Proving the ground-state spin of a ligand-bridged pair of ions of spin 1 and 3/2, with a hole as the crystal field varies

The cluster has six orbitals and six electrons, with model parameters in eV:
- ion A: orbitals d₁ and d₂ at ε = −1.8; U = 4, J = 0.6
- ligand L: orbital p at ε = 0; no interaction
- ion B: orbitals d₁, d₂ and d₃ at ε = −4.6; U = 4, J = 0.6
Each atom has Σ εᵢnᵢ + U Σ nᵢ↑nᵢ↓, plus Kanamori's (U − 5J/2)nᵢnⱼ − 2J Sᵢ·Sⱼ + J(c†ᵢ↑c†ᵢ↓cⱼ↓cⱼ↑ + h.c.) for each pair of its orbitals. The hopping −t Σσ (c†ᵢσ cⱼσ + h.c.) has t = 0.6 for A(d₁)–L(p) and B(d₁)–L(p).

Let H(λ) be this Hamiltonian with λ eV added to the levels of A(d₁) and B(d₁). E(S) is the finite model's lowest energy with six electrons and total spin S. Which spin is lowest at each point of 1.5 ≤ λ ≤ 3?

Lower bounds are rounded down, intervals where the spin is proved are rounded inwards, and those that contain a crossing outwards. Percentages come from the printed intervals.

Values on a grid prove nothing in between, but each E is a minimum of functions linear in λ, and so is concave. It therefore lies above the chord through any two lower bounds, between their points, and below the straight line ⟨H(λ)⟩ of any one trial state, whose slope is that state's occupation of the raised orbitals. The lower bounds below come from verified Cholesky factorizations (the numbers of multiplets are 189 for S = 1 and 35 for S = 2; 0.3 s in all), and the lines from the lowest state at each point, rounded upwards.

λ | E(1) ≥ | line above E(1) | E(2) ≥ | line above E(2) | other spins ≥
1.5 | −7.8748 | −9.5793 + 1.1364λ | −7.8974 | −9.6255 + 1.1522λ | −7.3254
2 | −7.3168 | −9.5139 + 1.0987λ | −7.3329 | −9.5508 + 1.1091λ | −7.0762
2.2 | −7.0982 | −9.4906 + 1.0876λ | −7.1124 | −9.5243 + 1.0964λ | −7.0487
2.237 | −7.0707 | −7.402 + 0.1482λ | −7.0718 | −9.5196 + 1.0943λ | −7.0439
2.24 | −7.0703 | −7.4014 + 0.1479λ | −7.0686 | −9.5192 + 1.0941λ | −7.0436
3 | −6.9802 | −7.2651 + 0.095λ | −6.2504 | −9.4366 + 1.0621λ | −6.9650

The lines above E(1) from λ = 2.24 and 3 meet at λ ≈ 2.5766, at a height of −7.0203. The nearest rival chord, under the other spins, is at −7.0088 there and clears both ends too, so S = 1 on that whole interval. Between λ = 3 and 2.24, the chord under E(2) minus the line −7.2651 + 0.095λ above E(1) goes from 0.7297 to −0.0163, which gives S = 1 from 3 down to 2.257. The points were chosen one at a time, each near the middle of a long stretch that was still open. Using every interval's chords and the lines from its two ends, they decide this much:

point added | proved | share of the range left open
1.5 and 3 | S = 2 on (1.5, 1.54); S = 1 on (2.9, 3) | 91%
2 | S = 2 on (1.5, 2.02); S = 1 on (2.27, 3) | 17%
2.2 | S = 2 on (1.5, 2.21); S = 1 on (2.26, 3) | 3.3%
2.24 | S = 2 on (1.5, 2.2352); S = 1 on (2.2385, 3) | 0.22%
2.237 | S = 2 on (1.5, 2.23803); S = 1 on (2.23837, 3) | 0.023%

The quintet and the triplet cross somewhere in 2.23803 ≤ λ ≤ 2.23837. At λ = 2.237 their lines' slopes are 1.0943 and 0.1482, so raising λ favours the triplet.